⁶¹Zn in the p3/2–f5/2–p1/2 shell model with a Gaussian force, spin 5/2

⁶¹Zn is modelled as two protons and three neutrons outside an inert ⁵⁶Ni core, in the finite basis of the orbits 1p3/2, 0f5/2 and 1p1/2 at ε = 0, 0.8 and 1.1 MeV. They interact only through the force v exp(−r₁₂²/(0.8 b)²), for oscillator orbitals of length b, with v = −48, −32, −8 and 20 MeV in triplet-even, singlet-even, triplet-odd and singlet-odd states. Bound E, the lowest of the 400 levels with spin I = 5/2.

Bounds are rounded outwards (lower ones down, upper ones up). Gaps come from the printed numbers, and each set of other percentages is rounded to sum to 100%, counting any unlisted rest.

Diagonal elements of the interaction V, in MeV:
p3/2–p3/2, J = 0…3: −1.30, −0.96, −0.47, −1.66
p3/2–f5/2, J = 1…4: −2.04, −0.92, −0.59, −0.82 (T = 0) and −0.20, −0.24, −0.12, −0.58 (T = 1)
p3/2–p1/2, J = 1, 2: −1.90, −1.66 (T = 0) and −0.15, −0.79 (T = 1)
f5/2–f5/2, J = 0…5: −1.33, −0.84, −0.48, −0.67, −0.23, −1.60
f5/2–p1/2, J = 2, 3: −0.42, −1.31 (T = 0) and −0.53, −0.14 (T = 1)
p1/2–p1/2, J = 0, 1: −0.73, −1.25
Between J = 0 pairs in p3/2, f5/2, p1/2, V ≈ [−1.30, −0.46, −0.82; −0.46, −1.33, −0.36; −0.82, −0.36, −0.73].

Average over all determinants of protons (p3/2)², neutrons (p3/2)³. Pair counts times means of the unrounded V, isospin 0 then 1, are 3.75·(−1.450) + 6.25·(−0.606) for p3/2–p3/2. With Σε = 0, this centroid, taken without regard to spin, is −9.23.

H is the sum over 10 pairs of V + (ε₁ + ε₂)/4, whose lowest eigenvalues, with their (J, T), are at least −2.773 (1, 0), −2.393 (1, 0), −2.029 (0, 1) and −1.687 (3, 0). So E ≥ 10·(−2.773) ≥ −27.73. By Sasaki's bound one pair state holds at most (5 − 1)/2 = 2 pairs, so filling the multiplets gives E ≥ 6·(−2.773) + 4·(−2.393) ≥ −26.21.

Minimizing ⟨H⟩ over two-body density matrices that obey necessary conditions gives a lower bound. Coupled to good angular momentum, the matrix has 63 entries, with ⟨I²⟩ = 35/4 (which fixes the spin only on average) and ⟨T²⟩ ≥ 3/4. D, Q and G require ⟨O†O⟩ ≥ 0 for O = aa, a†a† and a†a, and T1 and T2 require ⟨O†O + OO†⟩ ≥ 0 for a†a†a† and a†a†a, in blocks labelled by the rank and isospin of O. Where a row's optimum clearly violates a block not yet imposed, one is named.
conditions | blocks, largest size | E ≥ | gap | violated eigenvalue | time
D | 10, 5 | −18.90 | 211% | G(1, 0): −0.84 | 30 ms
DQ | 20, 5 | −18.90 | 211% | G(1, 0): −0.84 | 60 ms
DG | 22, 8 | −14.66 | 75% | T2(3/2, 1/2): −0.092 | 80 ms
DQG | 32, 8 | −14.66 | 75% | T2(3/2, 1/2): −0.092 | 0.1 s
+T1 | 45, 22 | −14.66 | 75% | T2(3/2, 1/2): −0.092 | 0.3 s
+T2 | 60, 66 | −13.79 | 47% | – | 1 s
From above, diagonalization (1,395 states, 60 ms) gives −12.34. So −13.79 ≤ E ≤ −12.34 MeV, with the lower bound from the +T2 row, whose own certificate isn't printed. Gaps to that upper bound are shares of 3.11 MeV, the trial state's gain below the centroid.

In the trial state, the DQG certificate's squares make up its gap of 2.32 MeV (G 64%, D 36%). Of its 12 G blocks, these matter most. Listed, from unrounded values, are the lowest eigenvalue at the DQ optimum, the MeV lost if the block is dropped, its squares' value in the trial state, and the main transitions in its leading square.
block | eigenvalue | loss | value | transitions
(1, 0) | −0.84 | 1.2 | 0.35 | 77% f5/2→p3/2, 12% p3/2→p3/2, 4% p3/2→p1/2
(1, 1) | −0.20 | 0.26 | 0.78 | 27% p3/2→p3/2, 26% f5/2→f5/2, 25% p1/2→p3/2
(2, 0) | −0.55 | 0.12 | 0.26 | 58% f5/2→p1/2, 22% f5/2→p3/2, 17% p1/2→f5/2
(2, 1) | −0.06 | 0.027 | 0.10 | 36% p1/2→p3/2, 24% f5/2→p1/2, 14% f5/2→p3/2

The orbits' occupations (uncertified), and the number of pairs in the fullest J = 0 isotriplet:
optimum | p3/2 | f5/2 | p1/2 | pairs
DQ | 2.35 | 1.63 | 1.02 | 6.00
DQG | 3.07 | 0.88 | 1.04 | 1.39
+T1 | 3.07 | 0.88 | 1.04 | 1.39
+T2 | 3.46 | 0.63 | 0.91 | 1.62
diagonalization | 3.02 | 1.07 | 0.92 | 1.42

The lowest level of each of these spins, with the same H, has these two lower bounds and upper bound:
I | DQG | +T2 | E ≤
1/2 | −15.04 | −14.28 | −12.48
3/2 | −14.91 | −14.12 | −12.74
5/2 | −14.66 | −13.79 | −12.34
7/2 | −14.22 | −13.30 | −11.02
9/2 | −13.60 | −12.63 | −11.33
11/2 | −12.75 | −11.79 | −9.26
13/2 | −11.69 | −10.76 | −9.38
These figures can't order I = 1/2, 5/2 or 7/2 against I = 3/2. Above the I = 3/2 level, I = 9/2 lies at 0.11 to 2.79, I = 13/2 lies at 1.98 to 4.74 and I = 11/2 lies at 0.95 to 4.86 MeV.